Cutting a C₂₀H₁₄ hydrocarbon with four hexagons into fragments: lower bounds in the Hubbard model

The molecule is C₂₀H₁₄, with the SMILES c1ccc(-c2cccc3c2ccc2ccccc23)cc1. Its 20 carbons, numbered in that order, have one π orbital each, and the 23 bonds are 1–2–…–18, 19–20, 1–20, 4–19, 5–10, 9–18 and 13–18. The Hamiltonian is H = −t Σ hᵢⱼ + U Σ nᵢ↑nᵢ↓, where hᵢⱼ = Σσ (c†ᵢσ cⱼσ + h.c.) hops along a bond. Here t = 1 and U = 2, so energies are in units of t.

We bound E₀, the lowest energy of this finite lattice model with 20 π electrons, using interacting pieces of at most six atoms.

Bounds are rounded outwards (lower ones down, upper ones up), unless marked “about”. Gaps and percentages come from the printed numbers.

From above, the best determinant found gives −17.848 and a matrix-product state of bond dimension 300 gives E₀ ≤ −19.132, with a hopping energy of −26.5. For a lower bound, put xᵢ = nᵢ − 1 and qᵢ = xᵢ²/2. Since Σxᵢ = 0, the on-site terms equal 2Σqᵢ. If H is cut into pieces, E₀ is at least the sum of their lowest eigenvalues, each taken over all electron numbers N and spins S (Anderson's bound).

Start with the bonds. Each term is shared equally among those of the 23 pieces that contain it. Like pieces share a row.

piece | how many | N, S | energy ≥
−h₁₂ + q₁ + q₂ | 10 | 2, 0 | −1.5616
−h₃₄ + q₃ + (2/3)q₄ | 8 | 2, 0 | −1.6263
−h₄₅ + (2/3)(q₄ + q₅) | 5 | 2, 0 | −1.6943

So E₀ ≥ −10×1.5616 − 8×1.6263 − 5×1.6943 = −37.0979.

The next table tunes the shares, then adds a free-electron piece that spans the whole graph (its minimum is −Σ|one-electron levels|), and then lets overlapping pieces trade terms Sᵢ·Sⱼ, xᵢxⱼ and longer hops that cancel in the sum. A linking piece is a bond that those rings miss, with its neighbours if that makes at most six.

pieces | how many | atoms in each | equal | tuned | free piece | trades | gap/hopping energy | seconds
bonds | 23 | 2 | −37.10 | −37.08 | −25.39 | −25.39 | 24% | 4.2
stars (an atom and its neighbours) | 20 | 3–4 | −23.31 | −21.68 | −21.58 | −21.52 | 9.0% | 6.4
connected triples | 32 | 3 | −25.38 | −24.06 | −22.29 | −22.23 | 12% | 13
hexagons with linking pieces | 5 | 6 | −22.04 | −21.64 | −20.78 | −20.58 | 5.5% | 20
connected sets of four | 52 | 4 | −25.82 | −21.36 | −21.27 | −20.41 | 4.8% | 51
bonds with all their neighbours | 23 | 4–6 | −23.48 | −21.23 | −21.14 | −19.94 | 3.0% | 68

For the bonds with all their neighbours, the three steps remove 52%, 2% and 28% of the equal shares' gap. The connected sets of four end above the hexagons with linking pieces, although the latter have up to six atoms. Without the free piece, the tuned bonds do worse than simply dropping U, which gives about −27.85.

Here is a whole certificate on the hexagons with linking pieces, with the shares from the column “free piece” rounded. A piece's slack is its mean in the trial state less its bound.

piece | copies | N, S | energy ≥ | slack
−(h₁₂ + h₁,₂₀) − 0.9(h₂₃ + h₁₉,₂₀) − 0.4(h₃₄ + h₄,₁₉) + 2(q₁ + q₂ + q₃ + q₁₉ + q₂₀) + 0.2q₄ | 1 | 6, 0 | −3.997 | 0.097
−0.4(h₃₄ + h₄,₁₉ + h₅₆) − 0.7h₄₅ − 0.5h₅,₁₀ + 1.8q₄ + 2.1q₅ + 0.6q₁₀ | 1 | tie, 5 to 7 electrons | −1.864 | 0.271
−0.3h₅₆ − 0.9(h₆₇ + h₇₈) − 0.5h₈₉ − 0.1h₉,₁₀ − 0.1q₅ + 2(q₆ + q₇ + q₈) + 1.4q₉ | 1 | 6, 0 | −2.159 | 0.196
−0.2h₉,₁₀ − 0.1(h₉,₁₈ + h₁₃,₁₈) − 0.6h₁₀,₁₁ − 0.8h₁₁,₁₂ − 0.5h₁₂,₁₃ + 0.6q₉ + 1.4q₁₀ + 2(q₁₁ + q₁₂) + 0.9q₁₃ + 0.4q₁₈ | 1 | 6, 0 | −1.692 | 0.413
−0.6h₁₃,₁₄ − 0.2h₁₃,₁₈ − (h₁₄,₁₅ + h₁₅,₁₆) − 0.9h₁₆,₁₇ − 0.5h₁₇,₁₈ + 1.1q₁₃ + 2(q₁₄ + q₁₅ + q₁₆ + q₁₇) + 1.6q₁₈ | 1 | 6, 0 | −3.446 | 0.274
−0.1(h₂₃ + h₆₇ + h₇₈ + h₁₆,₁₇ + h₁₉,₂₀) − 0.2(h₃₄ + h₄,₁₉ + h₁₁,₁₂) − 0.3(h₄₅ + h₅₆) − 0.5(h₅,₁₀ + h₈₉ + h₁₂,₁₃ + h₁₇,₁₈) − 0.7(h₉,₁₀ + h₁₃,₁₈) − 0.9h₉,₁₈ − 0.4(h₁₀,₁₁ + h₁₃,₁₄) | 1 | free | −7.662 | 0.435

So E₀ ≥ −3.997 − 1.864 − 2.159 − 1.692 − 3.446 − 7.662 = −20.820. The slacks add up to 1.686, which is this certificate's gap up to rounding, and 26% of that lies in the free piece. The best entry in the table of all the cuts gives −19.94 ≤ E₀ ≤ −19.132.